Diffusion coefficient of an exclusion process with longer or concerted jumps

Each site of an infinite chain is empty (0) or holds a particle (1). Strings of adjacent sites change at these rates:
0100 ⇌ 0010: 4 both ways
1000 ⇌ 0001: 1/2 both ways
1100 ⇌ 0011: 2 both ways
In equilibrium the sites are independent, and 0, 1 have probabilities 1/2, 1/2. Particles are conserved, so there is no gap: if nothing else is conserved, hydrodynamics predicts that a wave of small wave number k relaxes at the rate Dk². Bound the Green–Kubo coefficient D.

Bounds are rounded outwards (lower ones down, upper ones up). Percentages come from the printed bounds, and the one after “at least” is rounded down.

The density is 1/2, and the particle number's variance per site is χ = 1/4. By the Varadhan–Spohn formula, Dχ is the infimum of ΣPc(d + δG)². The sum is over the forward moves, of probability P, rate c and particle displacement d, and δG is the change in any weighted count G of local patterns. G = 0 gives Dχ ≤ (1/16)(4) + (1/16)(1/2)(9) + (1/16)(2)(16) = 81/32, so D ≤ 81/8.

Upper bounds. Let N count a pattern, with * for any site. Scaling one count optimally removes b²/A, where b = ΣPc·d·δG and A = ΣPc·δG². For G = N(1*11) − N(11*1), the flux Pc splits by (d, δG) as (1, 0): 9/64, (1, 1): 3/32, (1, 2): 1/64, (3, −2): 1/2048, (3, −1): 3/512, (3, 0): 19/1024, (3, 1): 3/512, (3, 2): 1/2048, (4, −2): 1/128, (4, −1): 3/64, (4, 0): 9/128. The distinct gains from a pattern of up to 4 sites that contains no 0, alone or less its mirror image:
G | b | A | D ≤
N(1*11) | −1/16 | 51/256 | 10.05
N(1*11) − N(11*1) | −1/8 | 1/4 | 9.875

Lower bounds. Take other reversible rates a, of either sign, on the same moves, such that forward minus backward rates in a window equal h(window less its last site) − h(window less its first). Then ΣPa·δG = 0 for every G, and Cauchy–Schwarz gives Dχ ≥ (ΣPad)²/Σ(Pa²/c).
With each rule padded to 4 sites, take a = 4 for 0100→0010, 1 for 1000→0001, 4 for 1100→0011. Then h = [**1] + 5[*1*] − [*11] + [1**] + 3[1*1] − [11*] − 3[111], where brackets test a pattern. So Dχ ≥ (23/16)²/(7/8), and D ≥ 529/56.
With each rule padded to 6 sites, take a = 12 for 001000→000100, 13 for 001001→000101, 13 for 101000→100100, 14 for 101001→100101, 4 for 010000→000010, 3 for 010001→000011, 3 for 110000→100010, 2 for 110001→100011, 14 for 011000→000110, 14 for 011001→000111, 14 for 111000→100110, 14 for 111001→100111. Then h = 4[***1*] − [***11] + 16[**1**] + [**1*1] − 3[**11*] + 4[*1***] − [*1**1] + 9[*1*1*] + 2[*1*11] − 3[*11**] − 10[*111*] − [*1111] + [1***1] − [1**1*] + [1*1**] − 2[1*1*1] + [1*111] − [11***] + 2[11*1*] − [11*11] + [111*1] − [1111*]. So Dχ ≥ (39/8)²/(1275/128), and D ≥ 9.543.

Optimizing over all patterns, or all such rates, within a window:
sites | independent choices of a | D ≥ | D ≤ | seconds
2 | – | – | 10.13 | <0.01
3 | – | – | 10.13 | <0.01
4 | 2 | 9.458 | 9.875 | 0.01
5 | – | – | 9.853 | 0.03
6 | 3 | 9.544 | 9.814 | 0.2
7 | – | – | 9.790 | 0.4
8 | 7 | 9.571 | 9.775 | 2
10 | 20 | 9.600 | – | 1

So 9.600 ≤ D ≤ 9.775, a width of 1.8% of the upper bound. The uncorrelated estimate G = 0 is too high by at least 3.5%. With the same rates at other densities (a on 8 sites, G on 7):
density | bound from G = 0 | D ≥ | D ≤
1/10 | 9.765 | 9.487 | 9.710
1/4 | 10.79 | 10.16 | 10.56
3/4 | 6.532 | 6.335 | 6.377
9/10 | 2.965 | 2.928 | 2.934